Moment hierarchy for the spin-1/2 Heisenberg model on a partly bond-decorated CdSO₄ net, J = (−1, 0.2)

Spins 1/2 sit on the infinite CdSO₄ net with an extra site on each bond of one kind. Its 3D cell has four sites (A1, A2, B1, B2), and A1(1,0,0) is A1 shifted by (1,0,0) cells. Each cell's six bonds form two symmetry classes:
class 1, J₁ = −1: A1–A1(1,0,0), A2–A2(0,1,0) (original bonds, making chains)
class 2, J₂ = 0.2: A1–B1, A1–B2, A2–B1, A2–B2(0,0,−1) (making chains)
H = Σ J Sᵢ·Sⱼ counts each bond once, with ħ = 1. Bound the ground-state energy per site, e.

Bounds and proved ranges are rounded outwards (lower ends down, upper ends up), and a tiny safety margin can shift even round values. Gaps and percentages come from the printed numbers.

Let c₁, c₂ be the means of ⟨S·S⟩ over each class. Then e = −0.5 c₁ + 0.2 c₂. Adding angular momenta shows −c₁ ≥ −1/4 on a bond and 2c₂ ≥ −1 on a two-arm star (A1, B1, B2). Multiplying by 0.5 and 0.1 and summing gives e ≥ −0.2250.

Any state bounds e from above. These repeat a unit along the given cell vectors, perhaps with commuting or disjoint gates on top, so that interval arithmetic can evaluate them on the infinite lattice.
optimized unit | repeated by | e ≤
four unentangled spins | (1,0,0) (0,1,0) (0,0,1) | −0.175 + 10⁻⁶
four spins with 6 commuting gates exp(−iθSᶻSᶻ), one a bond, in local axes | (1,0,0) (0,1,0) (0,0,1) | −0.1831
one 16-site cluster | (2,2,0) (1,−1,0) (0,1,1) | −0.1814
one 16-site cluster joined by three 4-site and one 3-site gate | (1,1,0) (1,−1,1) (1,−1,−1) | −0.1856

The matrix ⟨P†Q⟩ over any list of operators is positive semidefinite in every state. A ground state averaged over symmetries keeps its energy, so entries can be equated under translations and 16 point operations, and many vanish or coincide by spin symmetries and time reversal. Optimizing over the remaining entries, or moments, is a semidefinite program, whose dual certificate is verified in interval arithmetic. Lists are centred on A1 and B1, with 1 included, and reach is the sum of an operator's sites' distances from the centre, in bonds. For example, with A1, A1(1,0,0), B1 as sites 0 to 2, the matrix's real part, summed over components, includes
P \ Q | S₀ | S₁ | S₂ | iS₀×S₁ | iS₀×S₂
S₀ | 3/4 | c₁ | c₂ | −c₁ | −c₂
S₁ | c₁ | 3/4 | ⟨S₁·S₂⟩ | c₁ | 0
S₂ | c₂ | ⟨S₁·S₂⟩ | 3/4 | 0 | c₂
iS₀×S₁ | −c₁ | c₁ | 0 | 3/8 − (1/2)c₁ | (1/2)⟨S₁·S₂⟩
iS₀×S₂ | −c₂ | 0 | c₂ | (1/2)⟨S₁·S₂⟩ | 3/8 − (1/2)c₂

rung | operators added (how many at each centre) | moments | e ≥ | relative gap to −0.1856 | uncertified c₁, c₂ | seconds
1 | Sᵢ to reach 1 (5+3) | 6 | −0.5251 | 183% | 0.75, −0.75 | <0.1
2 | Sᵢ to reach 5 (135+103) | 291 | −0.5251 | 183% | 0.75, −0.75 | 0.4
3 | Sᵢ·Sⱼ on bonds to reach 5 (28+22) | 358 | −0.2381 | 28% | 0.25, −0.57 | 0.6
4 | Sᵢ×Sⱼ on bonds to reach 5 (28+22) | 492 | −0.1978 | 6.6% | 0.24, −0.39 | 0.8
5 | rank-2 SᵢSⱼ on bonds to reach 5 (28+22) | 492 | −0.1978 | 6.6% | 0.24, −0.39 | 0.7
6 | products of spins two steps apart to reach 2 (42+21) | 704 | −0.1931 | 4.0% | 0.24, −0.37 | 1
7 | three-spin products to reach 3 (56+28) | 1387 | −0.1920 | 3.4% | 0.24, −0.36 | 4
8 | Sᵢ to reach 6 (249+201); Sᵢ×Sⱼ on bonds to reach 9 (140+106); products of spins two steps apart to reach 4 (108+81); three-spin products to reach 5 (80+52) | 4353 | −0.1908 | 2.8% | 0.24, −0.36 | 69
Rank 2 is the symmetric traceless part of the tensor product, and pairs two steps apart get all three products. Three-spin products live on connected triples, as Sᵢ(Sⱼ·Sₖ) and Sᵢ·(Sⱼ×Sₖ). The levels of a two-arm star require 2c₂ ≥ −1, but rungs 1, 2 and 3 have −1.50, −1.50 and −1.14. Rung 4 has −0.78.

Starting from rung 7's −0.1920, each group of operators is either dropped or extended by one shell, and the extensions' gains were used to choose rung 8:
operators | e ≥ if dropped | next reach (how many) | moments | e ≥ if extended
Sᵢ | −0.1962 | 6 (249+201) | 2081 | −0.1916
Sᵢ·Sⱼ on bonds | −0.1920 | 7 (64+48) | 1584 | −0.1920
Sᵢ×Sⱼ on bonds | −0.1952 | 7 (64+48) | 1776 | −0.1917
rank-2 SᵢSⱼ on bonds | −0.1920 | 7 (64+48) | 1973 | −0.1920
products of spins two steps apart | −0.1944 | 4 (108+81) | 1885 | −0.1916
three-spin products | −0.1931 | 5 (80+52) | 1800 | −0.1918
Dropping Sᵢ costs most, 0.0042 or 66% of that rung's gap. Adding Sᵢ·Sⱼ on bonds gained 0.287 at first, but none of that is lost by dropping them now.

Rung 8 raises the −0.2250 worked out above to −0.1908, with a separate certificate that isn't printed. So −0.1908 ≤ e ≤ −0.1856, which is 0.0106 to 0.0158 below the unentangled state's −0.175. Quantum Monte Carlo on 1024 sites at temperature 1/40 gives an uncertified −0.1878 ± 0.0001, 58% of the way from the lower bound to the upper. Minimizing and maximizing a mean under rung 7 and e ≤ −0.1856 bounds it too.
symmetry-averaged mean | rung 8, uncertified | best trial state | proved range
c₁ | 0.238 | 0.236 | ≥ 0.206
c₂ | −0.359 | −0.338 | −0.412 to −0.303
S·S on A1–A2 (2 steps) | 0.220 | not run | ≥ 0.067
S·S on A1–B1(1,0,0) (2 steps) | −0.271 | not run | −0.313 to −0.207
S·S on A1–A2(1,0,0) (3 steps) | 0.213 | not run | ≥ 0.048
S·S on A1–B1(0,0,1) (3 steps) | −0.219 | not run | −0.350 to 0.071
S·S on A1–B1(0,1,0) (4 steps) | −0.215 | not run | not run

At other values of the spin S, rung 7 and a state with commuting gates, its repeating unit and angles chosen afresh for each row, give these bounds, beside the rung's uncertified means, all divided by S²:
S | e/S² ≥ | e/S² ≤ | relative gap | c₁ | c₂ | S·S on A1–A2
1 | −0.7306 | −0.7152 | 2.2% | 0.98 | −1.20 | 0.95
3/2 | −0.7192 | −0.7099 | 1.3% | 0.99 | −1.13 | 0.97
2 | −0.7139 | −0.7073 | 0.93% | 0.99 | −1.09 | 0.98
5/2 | −0.7109 | −0.7058 | 0.72% | 0.99 | −1.07 | 0.98
3 | −0.7089 | −0.7048 | 0.58% | 0.99 | −1.06 | 0.98